Anharmonic zero-point energy of HgH₂

In dimensionless normal coordinates q ∈ ℝ⁴, without rotational and Coriolis terms, model HgH₂ by H = Σωᵢ(pᵢ² + qᵢ²)/2 + V₃ + V₄ + 0.5Σqᵢ⁶, with pᵢ = −i∂ᵢ. In cm⁻¹, ω₁ = 2028 (Hg–H stretch), ω₂ = 1914 (Hg–H stretch), ω₃ = 798 (bend) and ω₄ = 798 (bend), and

V₃ = −149q₁³ − 397q₁q₂² + 60(q₁q₃² + q₁q₄²),
V₄ = 14(q₁⁴ + q₂⁴) + 76q₁²q₂² − 31(q₁²q₃² + q₁²q₄²) − 35(q₂²q₃² + q₂²q₄²) − 2.5(q₃⁴ + q₄⁴) − 4.9q₃²q₄².

These are the leading terms, rounded, of a fit to B3LYP/def2-TZVPP gradients, and the sextic wall is added by hand. Bound the lowest eigenvalue E. All claims are about this model, not about experiment.

Bounds, including any figure marked "at least", are rounded outwards (lower ones down, upper ones up), and the threshold for t is rounded up. Widths and percentages come from the printed numbers.

The wall is needed. Without it, the potential along q = t(0, 0, 1, 0) is 399t² − 2.5t⁴, negative beyond t = 12.7, so a wave packet moved out there has arbitrarily low energy.

The harmonic ground state has energy 2769, plus ¾(28 − 5) + ¼(76 − 62 − 70 − 4.9) = 2.025 from V₄ and 3.75 from the wall. So E ≤ 2774.775. At second order, V₃'s mean slopes lower this by 362²/4056 = 32.31, and its three-quantum states by 9.96 (6.73 from q₁q₂²). The result, 2732.51, is no bound.

For polynomials Wᵢ(q), ‖(∂ᵢ + Wᵢ)ψ‖² ≥ 0 says that pᵢ² ≥ ∂ᵢWᵢ − Wᵢ². So E ≥ L if the potential plus Σωᵢ(∂ᵢWᵢ − Wᵢ²)/2 − L is a sum of squares. A semidefinite program finds W and Gram matrices of sizes 10, 6, 6, 2, 6, 2, 2 and 1, which are then made exact and checked. The slack is the distance from L to the best upper bound, 2733.90, relative to the 40.9 by which the harmonic state lies above that.

terms in Wᵢ | coefficients | L | slack | time
linear | 5 | 1466.0 | 3100% | 100 ms
linear, and qᵢ², qᵢ³ | 10 | 2472.4 | 639% | 100 ms
any quadratic (without qᵢ³) | 12 | 2246.7 | 1190% | 100 ms
cubic in qᵢ and one other mode | 28 | 2725.6 | 20% | 100 ms
any cubic | 28 | 2725.6 | 20% | 200 ms

Ritz's method gives E ≤ 2742.84 with up to 2 quanta (15 states), 2734.00 with up to 4 quanta (70 states) and 2733.90 with up to 6 quanta (210 states). Up to 14 quanta change none of these digits.

The last certificate's largest terms are

W₁ ≈ 0.995q₁ − 0.12 − 0.072q₁² − 0.067q₂² + 0.014q₃²
W₂ ≈ 0.995q₂ − 0.131q₁q₂ − 0.01q₂q₃² − 0.01q₂q₄² + 0.008q₁²q₂
W₃ ≈ 0.978q₃ + 0.038q₁q₃ − 0.02q₁²q₃ − 0.02q₂²q₃ − 0.004q₃q₄²
W₄ ≈ 0.978q₄ + 0.038q₁q₄ − 0.02q₁²q₄ − 0.02q₂²q₄ − 0.004q₃²q₄

To first order, −397q₁q₂² calls for 2·(−397)/5856 = −0.14 as the coefficient of q₁q₂ in W₂; the optimum has −0.13. The dual program is a relaxation: it minimizes the energy over moments of q that obey just these inequalities. The next table gives the fall in L when one Wᵢ alone is kept linear, and uncertified moments for linear W / cubic W / the best Ritz state.

mode | loss | ⟨q⟩ | ⟨q²⟩ | ⟨q⁴⟩
1 (2028) | 130 | 0.109 / 0.180 / 0.176 | 0.775 / 0.552 / 0.545 | 13.30 / 0.78 / 0.91
2 (1914) | 210 | 0 | 1.023 / 0.519 / 0.513 | 23.55 / 0.68 / 0.79
3 (798) | 1.9 | 0 | 1.163 / 0.522 / 0.520 | 30.41 / 0.83 / 0.81
4 (798) | 1.9 | 0 | 1.163 / 0.522 / 0.520 | 30.41 / 0.83 / 0.81

Of the first row's slack, the second row (one-mode terms) removes 79%, and the fourth (those and pairs of modes) 99.35%. For this model of HgH₂, 2725.6 ≤ E ≤ 2733.90, a width of 0.30% of E. The harmonic value 2769 is too high by at least 35, and the second-order one is not excluded. With the wall raised from 0.5, the same methods give [2733.5, 2742.5] (width 9.0) at 1.5 and [2752, 2770] (width 18) at 5.

Gaps and ratios use the printed bounds unless stated. Intermediate decimals and uncertified values are each rounded from full precision, but the second-order result uses the printed terms. The final lower bound is the row 'any cubic', and needs its whole certificate, not just the terms printed.